Temple and Schur bounds for Ni₄Cr₂ as a 2×3 grid

Sites 1, 4 are Cr³⁺ (s = 3/2); sites 2, 3, 5, 6 are Ni²⁺ (s = 1). H = Σ J Sᵢ·Sⱼ over 7 bonds (model values, cm⁻¹):
J = 12 on 1–4
J = 8 on 2–3, 2–5, 3–6, 4–5, 5–6
J = 6 on 1–2
Bound E(S), the lowest energy of total spin S, and find the ground state's spin.

Bounds are rounded outwards (lower ones down, upper ones up), and the squared elements w and the terms of Schur's sum are rounded up. Errors and differences come from the printed numbers.

With S(…) summing spins, H is H₀ = 12 S₁·S₄ + 8 S(2,6)·S(3,5) plus V = 6 S₁·S₂ + 8 S₄·S₅. If S(1,4), S(2,6), S(3,5) and S(2,3,5,6) have spins a, b, c and d, H₀ has Kambe's levels ε = 6 a(a+1) − 4 b(b+1) − 4 c(c+1) + 4 d(d+1) − 45. Piece by piece,
  6 S₁·S₂ ≥ −6×1×(3/2 + 1) = −15
  8 S₄·S₅ ≥ −8×1×(3/2 + 1) = −20
So V ≥ −15 − 20 = −35.

By Weyl, a sector's nth level is at least its nth ε − 35; ρ is this bound for n = 2. Its first Kambe state has ⟨H⟩ = η ≥ E, where each bond of V adds J × projection factors × the dot product of the groups it joins. V's squared elements w to other states follow from 6j symbols, and only nonzero ones are listed. Temple gives E ≥ η − Σw/(ρ − η) if η < ρ. The Schur complement gives E ≥ L if L < ρ and Σ w/(ε − 35 − L) ≤ η − L.

S = 0, 18 multiplets: (a, b, c, d) = (0, 2, 2, 0) at ε = −93, (1, 2, 2, 1) at −73, (0, 1, 1, 0) at −61, (1, 1, 2, 1) at −57, …
  η = −93 + 0 + 0 = −93, and ρ = −108.
  To (1, 2, 2, 1) at −73: w = (6 + 8)²×15/8 = 367.5
  To (1, 1, 2, 1) at −57: w = 6²×5/8 = 22.5
  To (1, 2, 1, 1) at −57: w = 8²×5/8 = 40
  Temple fails, as η ≥ ρ.
  Schur: L = −121.8 works, as 367.5/13.8 + 22.5/29.8 + 40/29.8 ≤ 26.64 + 0.76 + 1.35 = 28.75 ≤ 28.8.

S = 1, 46 multiplets: (a, b, c, d) = (0, 2, 2, 1) at ε = −85, (1, 2, 2, 0) at −81, (1, 2, 2, 1) at −73, (0, 1, 2, 1) at −69, …
  η = −85 + 0 + 0 = −85, and ρ = −116.
  To (1, 2, 2, 0) at −81: w = (6 + 8)²×5/8 = 122.5
  To (1, 2, 2, 1) at −73: w = (6 − 8)²×5/32 = 0.625
  To (1, 1, 2, 1) at −57: w = 6²×15/32 = 16.875
  To (1, 2, 1, 1) at −57: w = 8²×15/32 = 30
  To (1, 2, 2, 2) at −57: w = (6 + 8)²×35/32 < 214.4
  To (1, 1, 2, 2) at −41: w = 6²×5/32 = 5.625
  To (1, 2, 1, 2) at −41: w = 8²×5/32 = 10
  Temple fails, as η ≥ ρ.
  Schur: L = −120.7 works, as 122.5/4.7 + 0.625/12.7 + 16.875/28.7 + 30/28.7 + 214.4/28.7 + 5.625/44.7 + 10/44.7 ≤ 26.07 + 0.05 + 0.59 + 1.05 + 7.48 + 0.13 + 0.23 = 35.6 ≤ 35.7. Weyl's −120 is better.

S = 2, 56 multiplets: (a, b, c, d) = (1, 2, 2, 1) at ε = −73, (0, 2, 2, 2) at −69, (1, 1, 2, 1) at −57, (1, 2, 1, 1) at −57, …
  η = −73 + 6×(1/2)×(1/4) + 8×(1/2)×(1/4) = −71.25, and ρ = −104.
  To (0, 2, 2, 2) at −69: w = (6 + 8)²×21/32 < 128.7
  To (1, 1, 2, 1) at −57: w = 6²×3/64 = 1.6875
  To (1, 2, 1, 1) at −57: w = 8²×3/64 = 3
  To (1, 2, 2, 2) at −57: w = (6 − 8)²×63/320 = 0.7875
  To (2, 2, 2, 0) at −57: w = (6 + 8)²×3/5 = 117.6
  To (0, 1, 2, 2) at −53: w = 6²×3/32 = 3.375
  To (0, 2, 1, 2) at −53: w = 8²×3/32 = 6
  To (2, 2, 2, 1) at −49: w = (6 − 8)²×9/80 = 0.45
  To (1, 1, 2, 2) at −41: w = 6²×9/320 = 1.0125
  To (1, 2, 1, 2) at −41: w = 8²×9/320 = 1.8
  To (2, 1, 2, 1) at −33: w = 6²×27/80 = 12.15
  To (2, 2, 1, 1) at −33: w = 8²×27/80 = 21.6
  To (2, 2, 2, 2) at −33: w = (6 + 8)²×147/400 = 72.03
  To (2, 1, 2, 2) at −17: w = 6²×21/400 = 1.89
  To (2, 2, 1, 2) at −17: w = 8²×21/400 = 3.36
  Temple fails, as η ≥ ρ.
  Schur: L = −108.8 works, as 128.7/4.8 + 1.6875/16.8 + 3/16.8 + 0.7875/16.8 + 117.6/16.8 + 3.375/20.8 + 6/20.8 + 0.45/24.8 + 1.0125/32.8 + 1.8/32.8 + 12.15/40.8 + 21.6/40.8 + 72.03/40.8 + 1.89/56.8 + 3.36/56.8 ≤ 26.82 + 0.11 + 0.18 + 0.05 + 7 + 0.17 + 0.29 + 0.02 + 0.04 + 0.06 + 0.3 + 0.53 + 1.77 + 0.04 + 0.06 = 37.44 ≤ 37.55. Weyl's −108 is better.

S = 3, 48 multiplets: (a, b, c, d) = (1, 2, 2, 2) at ε = −57, (2, 2, 2, 1) at −49, (0, 2, 2, 3) at −45, (1, 1, 2, 2) at −41, …
  η = −57 + 6×(1/2)×(1/4)×2 + 8×(1/2)×(1/4)×2 = −53.5, and ρ = −84.
  To (2, 2, 2, 1) at −49: w = (6 + 8)²×63/100 = 123.48
  To (0, 2, 2, 3) at −45: w = (6 + 8)²×15/28 = 105
  To (1, 1, 2, 2) at −41: w = 6²×7/144 = 1.75
  To (1, 2, 1, 2) at −41: w = 8²×7/144 < 3.1112
  To (1, 2, 2, 3) at −33: w = (6 − 8)²×1/7 < 0.57143
  To (2, 1, 2, 1) at −33: w = 6²×21/100 = 7.56
  To (2, 2, 1, 1) at −33: w = 8²×21/100 = 13.44
  To (2, 2, 2, 2) at −33: w = (6 − 8)²×3/10 = 1.2
  To (0, 1, 2, 3) at −29: w = 6²×5/168 < 1.0715
  To (0, 2, 1, 3) at −29: w = 8²×5/168 < 1.9048
  To (1, 1, 2, 3) at −17: w = 6²×1/126 < 0.28572
  To (1, 2, 1, 3) at −17: w = 8²×1/126 < 0.50794
  To (2, 1, 2, 2) at −17: w = 6²×7/30 = 8.4
  To (2, 2, 1, 2) at −17: w = 8²×7/30 < 14.934
  To (2, 2, 2, 3) at −9: w = (6 + 8)²×36/175 = 40.32
  To (2, 1, 2, 3) at 7: w = 6²×2/175 < 0.41143
  To (2, 2, 1, 3) at 7: w = 8²×2/175 < 0.73143
  Temple fails, as η ≥ ρ.
  Schur: L = −89.6 works, as 123.48/5.6 + 105/9.6 + 1.75/13.6 + 3.1112/13.6 + 0.57143/21.6 + 7.56/21.6 + 13.44/21.6 + 1.2/21.6 + 1.0715/25.6 + 1.9048/25.6 + 0.28572/37.6 + 0.50794/37.6 + 8.4/37.6 + 14.934/37.6 + 40.32/45.6 + 0.41143/61.6 + 0.73143/61.6 ≤ 22.05 + 10.938 + 0.129 + 0.229 + 0.027 + 0.35 + 0.623 + 0.056 + 0.042 + 0.075 + 0.008 + 0.014 + 0.224 + 0.398 + 0.885 + 0.007 + 0.012 = 36.067 ≤ 36.1.

Diagonalization certifies −108.4290 ≤ E(0) ≤ −108.4289. Errors from that upper end, relative to η − E ≈ −93 + 108.4289 = 15.4289, with Schur and Ritz keeping the lowest Kambe states exactly:
  Weyl: ≥ −128 (127%)
  1 state: ≥ −121.8 (87%), ≤ −93 (100%)
  2 states: ≥ −111.4 (19%), ≤ −105.6 (18%)
  3 states: ≥ −111.8 (22%), ≤ −105.6 (18%)
  5 states: ≥ −108.88 (2.9%), ≤ −107.4 (6.7%)
  10 states: ≥ −108.55 (0.78%), ≤ −108.12 (2.0%)
  16 states: ≥ −108.4292 (<0.01%), ≤ −108.4275 (<0.01%)
Schur's bound holds at every size, but need not rise with it.
Second-order perturbation theory, −93 − 367.5/20 − 22.5/36 − 40/36 ≈ −113.1, is too low by 30% of η − E.

For other spins Weyl gives E(4) ≥ −68 from (1, 2, 2, 3), E(5) ≥ −44 from (2, 2, 2, 3), E(6) ≥ −12 from (2, 2, 2, 4), and no less for the rest. That leaves S = 0 and 1 open. With every sector diagonalized, E(0) ≤ −108.4289 and any other spin has E ≥ −101.79, so 0 is lowest, by at least 6.6389 cm⁻¹.